Two coupled potential curves

(a) A particle on the line with two internal states has H = −d²/dx² + [[V₁, C], [C, V₂]] (ħ²/2m = 1), with V₁ = 4x², V₂ = 9x² + 1 and C = x/2. Enclose its lowest energy E₀.
(b) As in (a), with C = x.
(c) As in (a), with C = 3x.

Bounds are rounded outwards (lower ones down, upper ones up). Gaps and percentages come from the rounded numbers as printed.

(a) Each channel obeys −d²/dx² ≥ W′ − W² with a W of its own. So with Uᵢ = Vᵢ + Wᵢ′ − Wᵢ², H ≥ E if U₁ > E and (U₁ − E)(U₂ − E) ≥ C² everywhere.

Take W₁ = W₂ = 2x, and E = 23/12. Then
  U₁ − E = 1/12
  U₂ − E = 5x² + 13/12
  (U₁ − E)(U₂ − E) − C² = x²/6 + 13/144
so E₀ ≥ 23/12 > 1.916.

Take W₁ = 2x and W₂ = x, and E = 31/16. Then
  U₁ − E = 1/16
  U₂ − E = 8x² + 1/16
  (U₁ − E)(U₂ − E) − C² = x²/4 + 1/256
so E₀ ≥ 31/16 > 1.937.

Upper bound. Put exp(−a(x − bᵢ)²/2) in channel i, with overlap exp(−a(b₁ − b₂)²/4). For a = 2, b₁ = 0 and b₂ = 1, the channels' energies are 1 + 1 = 2 and 1 + 9/4 + 10 = 53/4, and their coupling is e^(−1/2)/4. So E₀ ≤ 61/8 − √((45/8)² + 1/(16e)) < 1.998.

So 1.937 ≤ E₀ ≤ 1.998, a gap of 3.1% of the height above the lower adiabatic curve's minimum (1.99). Numerically (uncertified) E₀ ≈ 1.9925. On the same scale the lower bounds 1.916 and 1.937 miss it by 3.8% and 2.8%, and the upper by 0.28%.

(b) Take W₁ = W₂ = 15x/8, and E = 11/6. Then
  U₁ − E = 31x²/64 + 1/24
  U₂ − E = 351x²/64 + 25/24
  (U₁ − E)(U₂ − E) − C² = 10881x⁴/4096 − 205x²/768 + 25/576 = (1681/4096)(x² − 40/123)² + 575x⁴/256
so E₀ ≥ 11/6 > 1.833.

Take W₁ = 2x and W₂ = x, and E = 37/20. Then
  U₁ − E = 3/20
  U₂ − E = 8x² + 3/20
  (U₁ − E)(U₂ − E) − C² = x²/5 + 9/400
so E₀ ≥ 37/20 = 1.85.

For a = 2, b₁ = 0 and b₂ = 1, the channels' energies are 1 + 1 = 2 and 1 + 9/4 + 10 = 53/4, and their coupling is e^(−1/2)/2. So E₀ ≤ 61/8 − √((45/8)² + 1/(4e)) < 1.992.

So 1.850 ≤ E₀ ≤ 1.992, a gap of 7.2% of the height above the lower adiabatic curve's minimum (1.97). Numerically (uncertified) E₀ ≈ 1.9698. On the same scale the lower bounds 1.833 and 1.850 miss it by 6.9% and 6.1%, and the upper by 1.1%.

(c) Take W₁ = W₂ = 3x/2, and E = 1. Then
  U₁ − E = 7x²/4 + 1/2
  U₂ − E = 27x²/4 + 3/2
  (U₁ − E)(U₂ − E) − C² = 189x⁴/16 − 3x² + 3/4 = 3(x² − 1/2)² + 141x⁴/16
so E₀ ≥ 1.

For a = 2, b₁ = 0 and b₂ = 1, the channels' energies are 1 + 1 = 2 and 1 + 9/4 + 10 = 53/4, and their coupling is 3e^(−1/2)/2. So E₀ ≤ 61/8 − √((45/8)² + 9/(4e)) < 1.93.

So 1.00 ≤ E₀ ≤ 1.93, a gap of 51% of the height above the lower adiabatic curve's minimum (1.82). Numerically (uncertified) E₀ ≈ 1.725. On the same scale the lower bound misses it by 40%, and the upper by 11%.